A ground-state bootstrap for the Kitaev chain in a field

Each cell n ∈ ℤ has two spins ½, with Pauli matrices (Xₙ, Yₙ, Zₙ) and (X′ₙ, Y′ₙ, Z′ₙ), and

H = Σₙ [−XₙX′ₙ − 0.25 (Y′ₙYₙ₊₁ + Zₙ + Z′ₙ)].

Without a trial state, bound ⟨Z′ₙ⟩ and the energy per cell, e, in every translation-invariant ground state.

Bounds are rounded outwards (lower ones down, upper ones up). Widths and percentages come from the printed bounds.

A ground state is stationary and no local operator A can lower its energy, so ⟨[H, A]⟩ = 0 and ⟨A†[H, A]⟩ ≥ 0. For example,

[H, Xₙ] = 2i(−0.25Yₙ + 0.25Y′ₙ₋₁Zₙ),
[H, Zₙ] = 2i(−0.25Y′ₙ₋₁Xₙ + YₙX′ₙ),
[H, X′ₙ] = 2i(−0.25Y′ₙ + 0.25Z′ₙYₙ₊₁),
[H, Z′ₙ] = 2i(XₙY′ₙ − 0.25X′ₙYₙ₊₁).

A semidefinite program over locally translation-invariant density matrices on four spins (ordered 1, 1′, 2, …) gives only ⟨Z′ₙ⟩ ≥ −1. Each line adds one equation, or the real part of one inequality, rescaled and with its strings translated to the origin. It was picked for its gain and brevity, from up to 12 violated ones tried at that step. Its value at the previous optimum and the program's new bound follow. Any last steps that gained almost nothing are left out.
- A = 2X′₁ + 2iY′₁ − X₁Z′₁: ⟨Z₁ + 16Z′₁ + 22X₁X′₁ + 2Y₁Y′₁ + 6Y′₁Y₂ − 2Y′₁Z₂Y′₂⟩ ≥ 24 (was −16.00), and now ⟨Z′ₙ⟩ ≥ −0.056.
- A = 2X₁ + 2X′₁ + iY′₁: ⟨4Z₁ + 13Z′₁ + 2X₁X′₁ − 2Y₁Y′₁ + 8Y′₁Y₂ + 2Y′₁Z₂Y′₂⟩ ≥ 4 (was 1.29), and now ⟨Z′ₙ⟩ ≥ 0.001.
- A = Z₁ − iY₁X′₁ + Y₁Y′₁: ⟨2Z₁ + 6Z′₁ + 9X₁X′₁ − Y₁Y′₁ − 2Z₁Z′₁ + 2Y′₁Y₂ − Y′₁Z₂Y′₂⟩ ≥ 10 (was 9.66), and now ⟨Z′ₙ⟩ ≥ 0.031.
- A = X′₁Y₂: ⟨Z′₁ + X′₁X₂ − Y′₁Y₂ − 4X′₁Z₂X′₂⟩ = 0 (was −0.34), and now ⟨Z′ₙ⟩ ≥ 0.035.

Starting afresh from ⟨Z′ₙ⟩ ≤ 1:
- A = X₁Y′₁: ⟨4Z′₁ − X₁X′₁ + Y₁Y′₁ − Y′₁Z₂Y′₂⟩ = 0 (was 4.00), and now ⟨Z′ₙ⟩ ≤ 0.488.
- A = X′₁Z₂Y′₂: ⟨X′₁Z₂X′₂ − Y′₁Z₂Y′₂⟩ = 0 (was −0.50), and now ⟨Z′ₙ⟩ ≤ 0.479.
- A = X′₁Y₂: ⟨Z′₁ + X′₁X₂ − Y′₁Y₂ − 4X′₁Z₂X′₂⟩ = 0 (was −1.01), and now ⟨Z′ₙ⟩ ≤ 0.464.

Starting afresh from e ≤ 1.146:
- A = 2Z₁ − iX₁Y′₁ − 2iY₁X′₁: ⟨9Z₁ + 9Z′₁ + 36X₁X′₁ − 16Y₁Y′₁ − 16Z₁Z′₁ + 9Y′₁Y₂ + 4Y′₁Y′₂⟩ ≥ 32 (was −71.21), and now e ≤ −0.725.
- A = Y₁ + 2iZ₁X′₁ − 2Z₁Y′₁: ⟨Z₁ + 16Z′₁ + 22X₁X′₁ + 2Y₁Y′₁ + 12Y′₁Y₂ − 8Y′₁Y₂Z′₂ + 2Y′₁Z₂Y′₂⟩ ≥ 24 (was 9.31), and now e ≤ −0.742.
- A = 2X₁ + 2iY₁ − Z₁X′₁: ⟨16Z₁ + Z′₁ + 22X₁X′₁ + 2Y₁Y′₁ + 6Y′₁Y₂ − 2Y₁Z′₁Y₂⟩ ≥ 24 (was 9.89), and now e ≤ −0.887.

The state may be averaged over complex conjugation and over the Pauli strings that commute with H, which settles many equations. With the remaining ones that fit the window (for single strings A within it), and the inequalities of all A on k adjacent spins, the bounds are as follows. Widths are those of e, relative to the estimate |e| ≈ 1.13487 from the trial state below.

spins | k | equations | ⟨Z′ₙ⟩ | e | width / |e| | time
3 | 1 | 4 | −0.280 to 0.814 | −1.151 to −0.499 | 57% | 0.06 s
4 | 2 | 12 | 0.401 to 0.464 | −1.146 to −1.113 | 2.9% | 0.1 s
5 | 3 | 64 | 0.4459 to 0.4516 | −1.1360 to −1.1331 | 0.26% | 1 s
6 | 3 | 240 | 0.4459 to 0.4516 | −1.1360 to −1.1331 | 0.26% | 14 s

A matrix-product state of bond dimension 16 has ⟨Z′ₙ⟩ = 0.4494 and proves e ≤ −1.13487. On five spins:

conditions | ⟨Z′ₙ⟩
equations only | −0.452 to 0.4516
equations, k = 1 | −0.089 to 0.4516
equations, k = 2 | 0.423 to 0.4516
equations, k = 3 | 0.4459 to 0.4516
e ≤ −1.13487 only | 0.407 to 0.486
equations, k = 3, e ≤ −1.13487 | 0.4459 to 0.4500

The interval from commutators, of width 0.0057, is 14 times narrower than the one from the trial energy, of width 0.079. On five spins positivity alone gives e ≥ −1.1360, and commutators add nothing to these digits. Without a trial state, the best bounds are 0.4459 ≤ ⟨Z′ₙ⟩ ≤ 0.4516 and −1.1360 ≤ e ≤ −1.1331. They come from the first table's row for six spins. The programs' certificates are not printed.